Weighted cluster bounds for the t–Jz model on the sodalite net at n = 5/6

Spin-½ electrons move on an infinite three-dimensional lattice with sites A, B, C, D, E and F in each cell, and the operators c are projected so that no site is doubly occupied. Each cell's bonds, with the far end's cell offset in brackets, are A–B, A–C, B–D, C–E, D–F, E–F, A–E(1,0,0), B–F(1,0,0), C–B(0,1,0), E–D(0,1,0), D–A(0,0,1), F–C(0,0,1). Each site has four bonds.

  H = Σ_bonds [−t T_ij + Jz(Sᶻ_i Sᶻ_j − (1/4) n_i n_j)],

with T_ij = Σ_σ (c†_iσ c_jσ + h.c.), n_i = n_i↑ + n_i↓ and S_i the spin at i. Here t = 1 and Jz = 0.3. There are n = 5/6 electrons per site, or 5 per cell, with any magnetization, and e is the ground-state energy per site. How well do clusters of 2 to 10 sites bound e from below?

Bounds are rounded outwards (lower ones down, upper ones up), and a tiny safety margin can shift even round values. Unless stated otherwise, gaps and percentages come from the printed numbers.

Single bonds. First write H as a sum of two-site operators h.
  12 per cell: h = −T_12 + 0.3 Sᶻ_1 Sᶻ_2 − 0.075 n_1 n_2. With N = 0 to 2 electrons the lowest levels are 0, −1 and −0.15.
A bond holds N = 5/3 on average, and the cheapest mixture has N = 1 and 2, with weights 1/3 and 2/3, so e ≥ 2 × [1/3 × (−1) + 2/3 × (−0.15)] ≥ −0.8667.

Upper bounds come from trial states. Uncorrelated sites, filled at random, have energy −5/48. A Fermi sea with one fixed spin direction on each site (a net spin of 0.42 per site) gives e ≤ −0.5951. Separate rods holding 7/9 of the bonds, in matrix-product states of bond dimension 50, give e ≤ −0.5536. A gap is the distance from a lower bound to −0.5951, relative to the energy −5/48 + 0.5951 ≈ 0.4909 gained over the uncorrelated sites.

Anderson's clusters. Averaging a ground state over the lattice's symmetries keeps its energy and gives equivalent terms equal means. All sites are equivalent. So if a cluster operator h has the same total coefficient, for each type of term, as one cell of H − μ Σ n_i, then 6e − 5μ = ⟨h⟩, which is at least the lowest level λ of h over all sectors of particle number and Sᶻ. Each bound has its own best μ, and a cluster's means refer to a mixture of the lowest states of h with the right density. The table gives the lower bound on e when each total is shared equally, and when the shares are optimized. Sites are named by position, so B100 is site B of cell (1,0,0).
row | sites | shape | bonds | largest sector | equal weights | optimized | gap | seconds
(a) | A000 B000 E100 | path | 2 | 6 | −0.8957 | −0.8667 | 55% | <0.1
(b) | A000 B000 E100 F100 | 4-ring | 4 | 12 | −0.8339 | −0.8339 | 49% | <0.1
(c) | A000 B000 C000 E100 | star | 3 | 12 | −0.9163 | −0.8351 | 49% | <0.1
(d) | A000 B000 C000 E100 F100 | 4-ring, one dangling site | 5 | 30 | −0.8592 | −0.8188 | 46% | 0.2
(e) | A000 C100 E100 F100 D110 | star | 4 | 30 | −0.9482 | −0.8167 | 45% | 0.1
(f) | A000 B000 C000 D000 E000 F000 | 6-ring | 6 | 90 | −0.8273 | −0.8273 | 47% | <0.1
(g) | A000 B000 C100 E100 F100 D110 | 4-ring, two dangling sites | 6 | 90 | −0.8860 | −0.7942 | 41% | 0.3
(h) | A000 B000 C100 E100 F100 B110 D110 | two 4-rings | 8 | 210 | −0.8115 | −0.7659 | 35% | 0.7
(i) | A000 B000 C000 C100 E100 F100 D110 | 4-ring, three dangling sites | 7 | 210 | −0.8674 | −0.7715 | 36% | 2
(j) | A000 B000 C000 D000 E000 F000 A001 C001 | 4-ring, 6-ring | 9 | 560 | −0.8011 | −0.7734 | 36% | 2
(k) | A000 B000 C100 D100 E100 F100 C101 D110 | 4-ring, four dangling sites | 8 | 560 | −0.8632 | −0.7526 | 32% | 2
(l) | A010 B010 E100 B110 D110 E110 F110 A111 C111 | two 4-rings, two dangling sites | 10 | 1680 | −0.8184 | −0.7408 | 30% | 8
(m) | A000 B000 C000 C100 D100 E100 F100 C101 D110 | 4-ring, five dangling sites | 9 | 1680 | −0.8541 | −0.7434 | 30% | 8
(n) | A010 B010 C100 E100 B110 D110 E110 F110 A111 C111 | three 4-rings | 12 | 4200 | −0.7947 | −0.7344 | 28% | 17
(o) | A001 F100 A101 C101 E101 F101 A111 B111 D111 F211 | 4-ring, six dangling sites | 10 | 4200 | −0.8576 | −0.7330 | 28% | 18
With equal weights (c), (d), (e), (g), (i), (k), (l), (m) and (o) each lose to some smaller cluster. Optimized, (g) with 6 sites beats every equal-weight row. At equal size, optimized (e) beats (d), (k) beats (j) and (o) beats (n) despite having fewer bonds.

Number the sites as listed, from 1. Row (c) has bonds 12 13 14. Its optimized weights, at μ = 3.21, round to
  h = −12(T_12 + T_13 + T_14)/3 + 3.6(Sᶻ_1 Sᶻ_2 + Sᶻ_1 Sᶻ_3 + Sᶻ_1 Sᶻ_4)/3 − 0.9(n_1 n_2 + n_1 n_3 + n_1 n_4)/3 − 10.17 n_1 − 9.09(n_2 + n_3 + n_4)/3.
With 0, 1, 2, … electrons the lowest levels are about 0.00, −14.39, −18.82, −21.061, −21.060. The proved minimum gives e ≥ [−21.0607 + 3.21 × 5]/6 ≥ −0.8352. A separate certificate, not shown, has less rounded coefficients, and its own minimum over all particle numbers gives −0.8351.

Row (e) has bonds 13 23 34 35. Its optimized weights, at μ = 3.1, round to
  h = −12(T_13 + T_23 + T_34 + T_35)/4 + 3.6(Sᶻ_1 Sᶻ_3 + Sᶻ_2 Sᶻ_3 + Sᶻ_3 Sᶻ_4 + Sᶻ_3 Sᶻ_5)/4 − 0.9(n_1 n_3 + n_2 n_3 + n_3 n_4 + n_3 n_5)/4 − 8.4(n_1 + n_2 + n_4 + n_5)/4 − 10.2 n_3.
The levels are about 0.00, −13.39, −16.98, −18.68, −20.400, −20.400. The proved minimum gives e ≥ [−20.4001 + 3.1 × 5]/6 ≥ −0.8167.

Row (g) has bonds 12 14 25 34 45 46. Its optimized weights, at μ = 2.53, round to
  h = −3(T_12 + T_25)/2 − 5.8(T_14 + T_45)/2 − 3.2(T_34 + T_46)/2 − 0.06(Sᶻ_1 Sᶻ_2 + Sᶻ_2 Sᶻ_5)/2 + 1.94(Sᶻ_1 Sᶻ_4 + Sᶻ_4 Sᶻ_5)/2 + 1.72(Sᶻ_3 Sᶻ_4 + Sᶻ_4 Sᶻ_6)/2 + 1.13(n_1 n_2 + n_2 n_5)/2 − 2.72(n_1 n_4 + n_4 n_5)/2 + 0.69(n_3 n_4 + n_4 n_6)/2 − 4.95(n_1 + n_5)/2 − 3.09 n_2 − 1.59(n_3 + n_6)/2 − 5.55 n_4.
The levels are about 0.00, −9.06, −14.32, −16.49, −17.23, −17.415, −17.01. The proved minimum gives e ≥ [−17.4147 + 2.53 × 5]/6 ≥ −0.7942.

Row (l) has bonds 12 16 27 35 45 57 58 67 79 89. In its certificate, at μ = 2.22, h is the sum over rows of the coefficient times the average of the operators.
operators | equal share | mean at equal shares (uncertified) | optimized coefficient, rounded
T_ij, total −12:
  T_12, T_16 | 1/5 | 0.28 | −1.25
  T_27, T_67 | 1/5 | 0.38 | −3.32
  T_35, T_45 | 1/5 | 0.29 | −1.45
  T_57 | 1/10 | 0.41 | −2.58
  T_58 | 1/10 | 0.42 | −1.08
  T_79 | 1/10 | 0.35 | −1.39
  T_89 | 1/10 | 0.27 | −0.93
Sᶻ_i Sᶻ_j, total 3.6:
  Sᶻ_1 Sᶻ_2, Sᶻ_1 Sᶻ_6 | 1/5 | −0.14 | 0.03
  Sᶻ_2 Sᶻ_7, Sᶻ_6 Sᶻ_7 | 1/5 | −0.05 | 1.1
  Sᶻ_3 Sᶻ_5, Sᶻ_4 Sᶻ_5 | 1/5 | −0.11 | 0.5
  Sᶻ_5 Sᶻ_7 | 1/10 | −0.02 | 0.99
  Sᶻ_5 Sᶻ_8 | 1/10 | −0.08 | 0.33
  Sᶻ_7 Sᶻ_9 | 1/10 | −0.07 | 0.73
  Sᶻ_8 Sᶻ_9 | 1/10 | −0.17 | −0.08
n_i n_j, total −0.9:
  n_1 n_2, n_1 n_6 | 1/5 | 0.71 | −1.6
  n_2 n_7, n_6 n_7 | 1/5 | 0.56 | −2.09
  n_3 n_5, n_4 n_5 | 1/5 | 0.63 | 1.19
  n_5 n_7 | 1/10 | 0.45 | 0.4
  n_5 n_8 | 1/10 | 0.54 | 0.25
  n_7 n_9 | 1/10 | 0.58 | 1.1
  n_8 n_9 | 1/10 | 0.70 | −0.15
n_i, total −13.32:
  n_1 | 1/9 | 0.86 | 0.71
  n_2, n_6 | 2/9 | 0.85 | 0.94
  n_3, n_4 | 2/9 | 0.93 | −1.55
  n_5 | 1/9 | 0.70 | −5.33
  n_7 | 1/9 | 0.70 | −4.72
  n_8 | 1/9 | 0.83 | −1.22
  n_9 | 1/9 | 0.86 | −2.15
The levels are about 0.00, −8.27, −12.34, −13.88, −14.80, −15.23, −15.45, −15.546, −15.545, −15.12. The proved minimum gives e ≥ [−15.5463 + 2.22 × 5]/6 ≥ −0.7411. A separate certificate with less rounded coefficients gives −0.7408. Equal weights let ⟨n_1 n_2⟩ exceed ⟨n_5 n_7⟩ by 0.26, and the optimum brings both to about 0.67.

Reweighting (l) gains 0.0776, or 35% of its gap at equal weights. By the unrounded bounds of separate runs, reweighting only n_i gives 63% of that gain, only n_i n_j gives 52%, only Sᶻ_i Sᶻ_j gives 25% and only T_ij gives 20%. Reweighting all but n_i gives 95%, all but n_i n_j gives 99%, all but Sᶻ_i Sᶻ_j gives 81% and all but T_ij gives 91%.

The gap 0.1457 of (l) splits among the terms of H by the difference of their uncertified means:
term | coefficient per site | mean in the bound | in the best trial state | part of the gap
T_ij | −2 | 0.2960 | 0.2466 | 0.099
Sᶻ_i Sᶻ_j | 0.6 | −0.0797 | 0.0000 | 0.048
n_i n_j | −0.15 | 0.6728 | 0.6792 | −0.001

Result: −0.7330 ≤ e ≤ −0.5951, a gap of 28%. The lower bound comes from row (o), by a separate certificate that is not shown.